From DQ towards DQG, one inequality at a time: the phosphonium ion (PH₄⁺), (8e, 8o)

The model geometry is Td, with these bond lengths in Å: each P–H 1.40. H is the Coulomb Hamiltonian of 8 electrons in the 8 natural orbitals of a ¹A₁ CASSCF/cc-pVDZ solution, with 5 inner orbitals (3 a₁, 1 b₁, 1 b₂) kept full. This finite model is defined by its integrals in double precision, and its lower bounds say nothing about the continuum.

Orbitals (C2v labels; main atomic weights):
1 (a₁): σ(P–H); P 3s 61%, H 1s 33%
2 (a₁): σ(P–H); P 3p 49%, H 1s 48%
3 (b₁): σ(P–H1, P–H2); P 3p 49%, H1/H2 1s 48%
4 (b₂): σ(P–H3, P–H4); P 3p 49%, H3/H4 1s 48%
5 (a₁): σ*(P–H); H 1s 60%, P 3s 36%
6 (a₁): σ*(P–H); H 1s 50%, P 3p 47%
7 (b₁): σ*(P–H1, P–H2); H1/H2 1s 50%, P 3p 47%
8 (b₂): σ*(P–H3, P–H4); H3/H4 1s 50%, P 3p 47%

The determinant Φ with occupations |22220000⟩ lies at −342.7845 hartree. E is H's lowest singlet eigenvalue, in millihartree (mEh) from there, and −E will be called the correlation energy. Starting from the DQ lower bound, how much does each short violated inequality of type G buy?

Energy bounds are rounded outwards (lower ones down, upper ones up). The gaps and percentages that follow come from the printed numbers.

⟨H⟩ is linear in the one- and two-electron density matrices (the moments), so its minimum under conditions that every state obeys is a lower bound, here certified in interval arithmetic. The minimizing moments are called the optimum. With annihilators a, occupations n = a†a and their total N, ⟨B†B⟩ ≥ 0 for any linear combination B of monomials aa (D), a†a† (Q) or a†a (G). The moments are spin-invariant, and obey the sum rules ⟨X(N − 8)⟩ = ⟨XS_z⟩ = 0 for X = 1 or a†a.

Full CI (492 ¹A₁ functions) gives a state Ψ with the leading weights |22220000⟩ 0.958, |22020020⟩ 0.0038, |22200002⟩ 0.0038, |21120110⟩ 0.0034, |21210101⟩ 0.0034, |11221100⟩ 0.0029 and occupations 1.987, 1.976, 1.976, 1.976, 0.027, 0.020, 0.020, 0.020. Ψ proves E ≤ −63.43 and is numerically exact, so a lower bound's gap to that is its own slack. DQ gives E ≥ −152.8, a gap of 141% of the correlation energy, and DQG gives E ≥ −79.04 (25%, in 0.1 s). Each step below finds a few monomials that expose a violation in the last optimum, imposes the condition on all their combinations (a small block of its matrix), and minimizes again. Progress is given as a share of the way from DQ to DQG. Moments are uncertified, and those of the DQ optimum include the occupations 1.955, 1.955, 1.955, 1.955, 0.045, 0.045, 0.045, 0.045.

Step 1. The optimum violates G on orbitals 4 [σ(P–H3, P–H4)] and 8 [σ*(P–H3, P–H4)]. Take B₁ = a†₈↑a₈↓ and B₂ = a†₄↑a₄↓.
rounded mean of | Ψ | DQ
B₁†B₁ = (1−n₈↑)n₈↓ = n₈↓ − n₈↑n₈↓ | 0.005 | −0.005
B₂†B₂ = (1−n₄↑)n₄↓ = n₄↓ − n₄↑n₄↓ | 0.005 | −0.005
B₁†B₂ = a†₈↓a₈↑a†₄↑a₄↓ = a†₄↑a†₈↓a₈↑a₄↓ | 0.000 | 0.018
The last column's −0.005 for B₁ is already impossible, and the cross term makes it worse. For B = B₁ − B₂, ⟨B†B⟩ = −0.005 − 0.005 − 2×0.018 = −0.046, against 0.010 in Ψ. Then E ≥ −152.1, up by 0.7, and 0.9% of the way.

Step 2. The optimum violates G on orbitals 3 [σ(P–H1, P–H2)] and 7 [σ*(P–H1, P–H2)]. Take B₁ = a†₇↑a₇↓ and B₂ = a†₃↑a₃↓.
rounded mean of | Ψ | after step 1
B₁†B₁ = (1−n₇↑)n₇↓ = n₇↓ − n₇↑n₇↓ | 0.005 | −0.005
B₂†B₂ = (1−n₃↑)n₃↓ = n₃↓ − n₃↑n₃↓ | 0.005 | −0.005
B₁†B₂ = a†₇↓a₇↑a†₃↑a₃↓ = a†₃↑a†₇↓a₇↑a₃↓ | 0.000 | 0.017
The last column's −0.005 for B₁ is already impossible, and the cross term makes it worse. For B = B₁ − B₂, ⟨B†B⟩ = −0.005 − 0.005 − 2×0.017 = −0.044, against 0.010 in Ψ. Then E ≥ −151.6, up by 0.5, and 1.6% of the way.

Step 3. The optimum violates G on orbitals 1 [σ(P–H)] and 4 [σ(P–H3, P–H4)]. Take B₁ = a†₁↑a₄↓ and B₂ = a†₄↑a₁↓.
rounded mean of | Ψ | after step 2
B₁†B₁ = (1−n₁↑)n₄↓ = n₄↓ − n₁↑n₄↓ | 0.005 | −0.005
B₂†B₂ = n₁↓(1−n₄↑) = n₁↓ − n₁↓n₄↑ | 0.011 | −0.005
B₁†B₂ = a†₄↓a₁↑a†₄↑a₁↓ = −a†₄↑a†₄↓a₁↓a₁↑ | −0.003 | −0.013
The last column's −0.005 for B₁ is already impossible, and the cross term makes it worse. For B = B₁ + B₂, ⟨B†B⟩ = −0.005 − 0.005 − 2×0.013 = −0.036, against 0.010 in Ψ. Then E ≥ −149.6, up by 2.0, and 4.3% of the way.

Step 4. The optimum violates G on orbitals 1, 2 [σ(P–H)], 4 [σ(P–H3, P–H4)], 5, 6 [σ*(P–H)] and 8 [σ*(P–H3, P–H4)]. Take B₁ = a†₅↓a₁↓, B₂ = a†₄↑a₈↑ and B₃ = a†₂↑a₆↑.
rounded mean of | Ψ | after step 3
B₁†B₁ = n₁↓(1−n₅↓) = n₁↓ − n₁↓n₅↓ | 0.984 | 0.976
B₂†B₂ = (1−n₄↑)n₈↑ = n₈↑ − n₄↑n₈↑ | 0.007 | 0.022
B₃†B₃ = (1−n₂↑)n₆↑ = n₆↑ − n₂↑n₆↑ | 0.004 | 0.022
B₁†B₂ = a†₁↓a₅↓a†₄↑a₈↑ = a†₁↓a†₄↑a₈↑a₅↓ | 0.029 | 0.126
B₁†B₃ = a†₁↓a₅↓a†₂↑a₆↑ = a†₁↓a†₂↑a₆↑a₅↓ | −0.029 | −0.129
B₂†B₃ = a†₈↑a₄↑a†₂↑a₆↑ = −a†₂↑a†₈↑a₆↑a₄↑ | −0.004 | 0.020
For B = B₁ − 3B₂ + 3B₃, the last column gives ⟨B†B⟩ = 0.976 + 9×0.022 + 9×0.022 − 6×0.126 − 6×0.129 − 18×0.020 = −0.518, against 0.807 in Ψ. Then E ≥ −147.8, up by 1.8, and 6.8% of the way.

Step 5. The optimum violates G on orbitals 1, 2 [σ(P–H)], 3 [σ(P–H1, P–H2)], 5, 6 [σ*(P–H)] and 7 [σ*(P–H1, P–H2)]. Take B₁ = a†₅↑a₁↑, B₂ = a†₃↑a₇↑ and B₃ = a†₂↑a₆↑.
rounded mean of | Ψ | after step 4
B₁†B₁ = n₁↑(1−n₅↑) = n₁↑ − n₁↑n₅↑ | 0.984 | 0.978
B₂†B₂ = (1−n₃↑)n₇↑ = n₇↑ − n₃↑n₇↑ | 0.007 | 0.021
B₃†B₃ = (1−n₂↑)n₆↑ = n₆↑ − n₂↑n₆↑ | 0.004 | 0.020
B₁†B₂ = a†₁↑a₅↑a†₃↑a₇↑ = a†₁↑a†₃↑a₇↑a₅↑ | −0.005 | −0.160
B₁†B₃ = a†₁↑a₅↑a†₂↑a₆↑ = a†₁↑a†₂↑a₆↑a₅↑ | −0.005 | −0.129
B₂†B₃ = a†₇↑a₃↑a†₂↑a₆↑ = −a†₂↑a†₇↑a₆↑a₃↑ | 0.004 | −0.008
For B = B₁ + 3B₂ + 3B₃, the last column gives ⟨B†B⟩ = 0.978 + 9×0.021 + 9×0.020 − 6×0.160 − 6×0.129 − 18×0.008 = −0.531, against 1.095 in Ψ. Then E ≥ −144.9, up by 2.9, and 11% of the way.

Step 6. The optimum violates G on orbitals 1 [σ(P–H)] and 3 [σ(P–H1, P–H2)]. Take B₁ = a†₃↑a₁↓ and B₂ = a†₁↑a₃↓.
rounded mean of | Ψ | after step 5
B₁†B₁ = n₁↓(1−n₃↑) = n₁↓ − n₁↓n₃↑ | 0.011 | −0.005
B₂†B₂ = (1−n₁↑)n₃↓ = n₃↓ − n₁↑n₃↓ | 0.005 | −0.005
B₁†B₂ = a†₁↓a₃↑a†₁↑a₃↓ = −a†₁↑a†₁↓a₃↓a₃↑ | −0.003 | −0.013
The last column's −0.005 for B₁ is already impossible, and the cross term makes it worse. For B = B₁ + B₂, ⟨B†B⟩ = −0.005 − 0.005 − 2×0.013 = −0.036, against 0.010 in Ψ. Then E ≥ −143.5, up by 1.4, and 13% of the way.

Step 7. The optimum violates G on orbitals 2 [σ(P–H)] and 4 [σ(P–H3, P–H4)]. Take B₁ = a†₂↑a₂↓ and B₂ = a†₄↑a₄↓.
rounded mean of | Ψ | after step 6
B₁†B₁ = (1−n₂↑)n₂↓ = n₂↓ − n₂↑n₂↓ | 0.008 | 0.008
B₂†B₂ = (1−n₄↑)n₄↓ = n₄↓ − n₄↑n₄↓ | 0.005 | 0.000
B₁†B₂ = a†₂↓a₂↑a†₄↑a₄↓ = a†₂↓a†₄↑a₄↓a₂↑ | −0.003 | −0.015
In the last column B₂ has a mean square of about zero, which by Cauchy–Schwarz leaves no room for such a cross term. For B = B₁ + B₂, ⟨B†B⟩ = 0.008 + 0.000 − 2×0.015 = −0.022, against 0.007 in Ψ. Then E ≥ −141.4, up by 2.1, and 15% of the way.

Step 8. The optimum violates G on orbitals 2 [σ(P–H)] and 4 [σ(P–H3, P–H4)]. Take B₁ = a†₄↑a₂↓ and B₂ = a†₂↑a₄↓.
rounded mean of | Ψ | after step 7
B₁†B₁ = n₂↓(1−n₄↑) = n₂↓ − n₂↓n₄↑ | 0.009 | −0.003
B₂†B₂ = (1−n₂↑)n₄↓ = n₄↓ − n₂↑n₄↓ | 0.009 | −0.004
B₁†B₂ = a†₂↓a₄↑a†₂↑a₄↓ = −a†₂↑a†₂↓a₄↓a₄↑ | −0.004 | −0.011
The last column's −0.004 for B₂ is already impossible, and the cross term makes it worse. For B = B₁ + B₂, ⟨B†B⟩ = −0.003 − 0.004 − 2×0.011 = −0.029, against 0.010 in Ψ. Then E ≥ −140.1, up by 1.3, and 17% of the way.

Step 9. The optimum violates G on orbitals 2 [σ(P–H)] and 3 [σ(P–H1, P–H2)]. Take B₁ = a†₂↑a₂↓ and B₂ = a†₃↑a₃↓.
rounded mean of | Ψ | after step 8
B₁†B₁ = (1−n₂↑)n₂↓ = n₂↓ − n₂↑n₂↓ | 0.008 | 0.006
B₂†B₂ = (1−n₃↑)n₃↓ = n₃↓ − n₃↑n₃↓ | 0.005 | 0.000
B₁†B₂ = a†₂↓a₂↑a†₃↑a₃↓ = a†₂↓a†₃↑a₃↓a₂↑ | −0.003 | −0.016
In the last column B₂ has a mean square of about zero, which by Cauchy–Schwarz leaves no room for such a cross term. For B = B₁ + B₂, ⟨B†B⟩ = 0.006 + 0.000 − 2×0.016 = −0.026, against 0.007 in Ψ. Then E ≥ −138.0, up by 2.1, and 20% of the way.

Step 10. The optimum violates G on orbitals 1 [σ(P–H)], 4 [σ(P–H3, P–H4)], 5 [σ*(P–H)] and 8 [σ*(P–H3, P–H4)]. Take B₁ = a†₈↑a₄↑, B₂ = a†₄↓a₈↓ and B₃ = a†₁↑a₅↑.
rounded mean of | Ψ | after step 9
B₁†B₁ = n₄↑(1−n₈↑) = n₄↑ − n₄↑n₈↑ | 0.984 | 0.976
B₂†B₂ = (1−n₄↓)n₈↓ = n₈↓ − n₄↓n₈↓ | 0.007 | 0.021
B₃†B₃ = (1−n₁↑)n₅↑ = n₅↑ − n₁↑n₅↑ | 0.003 | 0.019
B₁†B₂ = a†₄↑a₈↑a†₄↓a₈↓ = a†₄↑a†₄↓a₈↓a₈↑ | −0.062 | −0.122
B₁†B₃ = a†₄↑a₈↑a†₁↑a₅↑ = a†₁↑a†₄↑a₈↑a₅↑ | 0.005 | 0.161
B₂†B₃ = a†₈↓a₄↓a†₁↑a₅↑ = −a†₁↑a†₈↓a₅↑a₄↓ | −0.001 | 0.005
For B = B₁ + 2B₂ − 3B₃, the last column gives ⟨B†B⟩ = 0.976 + 4×0.021 + 9×0.019 − 4×0.122 − 6×0.161 − 12×0.005 = −0.283, against 0.773 in Ψ. Then E ≥ −135.7, up by 2.3, and 23% of the way.

Some later steps, taken in the same way:
step | type | the block's lowest eigenvalue | E ≥ | of the way | gap over −E
15 | G | −0.018 | −132.0 | 28% | 108%
20 | G | −0.0063 | −130.3 | 31% | 105%
30 | G | −0.0063 | −128.1 | 33% | 102%
40 | G | −0.0060 | −126.0 | 36% | 99%

At step 10, withdrawing the block of step 1, 2, 3, 4, 5, 6, 7, 8, 9 or 10 would cost under 0.1, under 0.1, 1.9, 3.0, 3.8, 1.8, 3.4, 1.5, 2.3 or 2.3 mEh. After step 40, the whole matrix still has an eigenvalue of −0.30 in G.